Rydberg blockade on an 8-site patch of the square lattice, at detuning Δ = 2

8 atoms sit on a square grid of spacing 1 (dots are empty):
  .  1  .
  2  3  4
  5  6  7
  .  8  .
A radius of 1.2 blockades 9 pairs: 1–3, 2–3, 2–5, 3–4, 3–6, 4–7, 5–6, 6–7, 6–8. No such pair may be doubly excited. In units of half the Rabi frequency, H = −Σ σˣᵢ − Δk on the allowed configurations, where k counts excited atoms and Δ = 2. Bound the lowest energy E₀.

Bounds, including those on Hψ/ψ, ⟨k⟩ and the cliques' levels, are rounded outwards (lower ones down, upper ones up). Widths come from the printed bounds.

Keeping the blockade only inside the cliques {1,3}, {2,5}, {4,7}, {6,8} enlarges the space, which can only lower the energy. Each clique is then a superatom whose drive grows as √size, with lowest level −(2 + √(4 + 4×2))/2 > −2.733, so E₀ ≥ −4×2.733 = −10.932.

Off-diagonal elements are ≤ 0, so E₀ ≥ min Hψ/ψ for any ψ > 0 (Barta). The N(k) configurations with k excitations leave at most F(k) atoms free to be excited. Take ψ = 1.36ᵏ. Then Hψ/ψ (last column) is lowest for an excited set that leaves the most free:
k | N | such a set | its free atoms | F | −k/1.36 − 2k − 1.36F ≥
0 | 1 | {} | {1…8} | 8 | −10.88
1 | 8 | {1} | {2,4…8} | 6 | −10.9
2 | 19 | {1,2} | {4,6,7,8} | 4 | −10.92
3 | 18 | {1,2,4} | {6,8} | 2 | −10.93
4 | 6 | {1,2,4,6} | {} | 0 | −10.95
So this ψ gives E₀ ≥ −10.95. From above, ψ = 1.8ᵏ weights the rows by N×3.24ᵏ ≈ 1, 25.9, 199, 612, 661. The unrounded weights give ⟨k⟩ ≥ 3.271, so E₀ ≤ −(2 + 2/1.8)⟨k⟩ ≤ −10.17.

Now let ψ be any function of k. Barta gives E₀ ≥ −10.93 if every ratio r(k) = ψ(k+1)/ψ(k) has F(k)r(k) ≤ 10.93 − 2k − k/r(k−1). Rounding each down:
  r(0) = 10.93/8 → 1.366
  r(1) = (10.93 − 2 − 1/1.366)/6 → 1.366
  r(2) = (10.93 − 4 − 2/1.366)/4 → 1.366
  r(3) = (10.93 − 6 − 3/1.366)/2 → 1.366
and finally 10.93 − 8 − 4/1.366 ≈ 0.0017 ≥ 0. This is a tridiagonal eigenproblem with squared off-diagonals (k+1)F(k) = 8, 12, 12, 8. Rayleigh's upper bound replaces F(k) by its mean (k+1)N(k+1)/N(k), giving 8, 2²×19/8 ≈ 9.50, 3²×18/19 ≈ 8.53, 4²×6/18 ≈ 5.33.

Barta's and Rayleigh's bounds, each optimized separately, with parameters counted after symmetry and widths relative to the 2.4037 that driving provably gains below −8:
  ψ(k), from the two tridiagonal eigenvalues (4 parameters): [−10.9283, −10.1832], 31%
  a factor per excited atom (3 parameters): [−10.9283, −10.3727], 23%
  × a function of k (6 parameters): [−10.8505, −10.3733], 20%
  × a factor per free atom (8 parameters): [−10.5266, −10.4004], 5.3%
  × pair factors at distance 2 in the blockade graph (11 parameters): [−10.4510, −10.4028], 2.0%
  eigenvector (all 52 configurations): [−10.4038, −10.4037]

Eigenvectors also give E₀ ≥ −9.6076 at Δ = 1.75 and −11.2251 at 2.25. By concavity in Δ, the ground state's ⟨k⟩ lies between 4(10.4037 − 9.6076) = 3.1844 and 4(11.2251 − 10.4037) = 3.2856. So a measurement finds one of the 6 maximum independent sets with probability ≥ ⟨k⟩ − 3 ≥ 0.1844 (numerically 0.43).